The order of the levels of a one-electron model of Hf⁵⁺

In the continuum in three dimensions, H = −½∇² + V(r) in atomic units, with V(r) = −(6 + 66/(1 + 4.3(e^(1.4r) − 1)))/r. The parameters are round model values. A level's label starts with its number of radial nodes plus ℓ + 1. In what order do the bound levels come, as 67 spin-½ particles fill them, and how short a proof does each step have?

Bounds are rounded outwards (lower ones down, upper ones up), and each staircase's heights away from the curve that it bounds, sometimes with an extra margin. Gaps between levels come from the printed numbers.

At a fixed energy ε, w = √r times the radial function obeys w″ = Qw in the variable ln r, with Q = (ℓ + ½)² + 2r²(V − ε). By Sturm's theorem its zeros count the sector's levels below ε, and raising Q can only remove zeros. So a staircase above Q can prove that one level is below ε, and a staircase below Q that the next is above. The table lists consecutive levels from a validated integration, leaving out the deepest, with the running number of states. It then gives the gap to the next level, between the middles of their intervals and relative to the lower one's binding energy, a separating ε, and the fewest steps found for the two staircases, with at most 60 each and round radii.

level | E between | states | gap | ε | steps
3d | −69.23 and −69.22 | 28 | 66% | −47 | 7 + 10
4s | −23.79 and −23.78 | 30 | 12% | – | none found
4p | −20.85 and −20.84 | 36 | 26% | −18 | 45 + 23
4d | −15.37 and −15.36 | 46 | 46% | −10 | 12 + 9
4f | −8.266 and −8.265 | 60 | 18% | – | none found
5s | −6.746 and −6.745 | 62 | 16% | – | none found
5p | −5.669 and −5.668 | 68 | 33% | −4.7 | 38 + 21
5d | −3.820 and −3.819 | 78 | 37% | −3.1 | 25 + 32
6s | −2.417 and −2.416 | 80 | 15% | – | none found
6p | −2.061 and −2.060 | 86 | – | – | –
In this model the 67 particles leave one place free in 5p.

Two of these pairs of staircases are written out below. On a step of height ±k², let a be k times its length in ln r. Then y = w′/w becomes k(y + k tanh a)/(k + y tanh a) for +k², and k(y − k tan a)/(k + y tan a) for −k². A finite first step starts w at y = k, and the last step adds a zero if it's entered with y < −k. A wall is an infinitely high step, which starts w at zero or ends the count. Each row gives the radius where a step ends, its height (proved in interval arithmetic), a, the new y and the zeros so far. The proof itself uses unrounded a and y.

For 3d < −47, Q = 6.25 − 12r + 94r² − 1320r/(43e^(1.4r) − 33), and a staircase above Q must give at least one zero:
r | height | a | y | zeros
0.052 | 6.26 | – | 2.502 | 0
0.084 | 0.7 | 0.4012 | 1.318 | 0
0.12 | −1.31 | 0.4082 | 0.5496 | 0
0.245 | −2.7 | 1.173 | −1.871 | 0
0.33 | 0.17 | 0.1228 | −4.085 | 0
0.51 | 12.3 | 1.527 | 14.96 | 1
∞ | wall | – | – | 1

For 4s > −47, Q = 0.25 − 12r + 94r² − 1320r/(43e^(1.4r) − 33), and a staircase below Q must give at most three zeros:
r | height | a | y | zeros
0.00125 | 0.07 | – | 0.2646 | 0
0.0034 | −0.23 | 0.4799 | 0.01163 | 0
0.0068 | −0.69 | 0.5758 | −0.5228 | 0
0.0125 | −1.42 | 0.7255 | −2.586 | 0
0.038 | −4.14 | 2.262 | −0.05043 | 1
0.056 | −5.61 | 0.9184 | −3.241 | 1
0.32 | −9.51 | 5.375 | 0.3028 | 3
0.4 | −6.28 | 0.5592 | −1.177 | 3
0.51 | −2 | 0.3436 | −2.395 | 3
∞ | 6.29 | – | k ≈ 2.508 | 3

For 4d < −10, Q = 6.25 − 12r + 20r² − 1320r/(43e^(1.4r) − 33), and a staircase above Q must give at least two zeros:
r | height | a | y | zeros
0.044 | 6.26 | – | 2.502 | 0
0.07 | 1.2 | 0.5086 | 1.456 | 0
0.094 | −0.89 | 0.2781 | 0.8238 | 0
0.12 | −2.43 | 0.3807 | 0.1651 | 0
0.15 | −3.76 | 0.4327 | −0.7029 | 0
0.245 | −4.97 | 1.094 | −12.86 | 0
0.49 | −7.17 | 1.856 | −0.2147 | 1
0.6 | −5.64 | 0.4810 | −1.526 | 1
0.72 | −3.22 | 0.3272 | −3.001 | 1
0.89 | 1.33 | 0.2445 | −7.242 | 1
1.4 | 21.87 | 2.118 | 5.350 | 2
∞ | wall | – | – | 2

For 4f > −10, Q = 12.25 − 12r + 20r² − 1320r/(43e^(1.4r) − 33), and a staircase below Q must give no zeros:
r | height | a | y | zeros
0.115 | 2.46 | – | 1.568 | 0
0.16 | 0.68 | 0.2723 | 1.187 | 0
0.2 | −0.4 | 0.1411 | 0.8664 | 0
0.25 | −1.28 | 0.2525 | 0.4798 | 0
0.5 | −1.93 | 0.9630 | −1.014 | 0
0.61 | −1.07 | 0.2057 | −1.546 | 0
0.75 | 0.53 | 0.1504 | −2.104 | 0
1 | 3.48 | 0.5367 | −2.661 | 0
∞ | 10.91 | – | k ≈ 3.303 | 0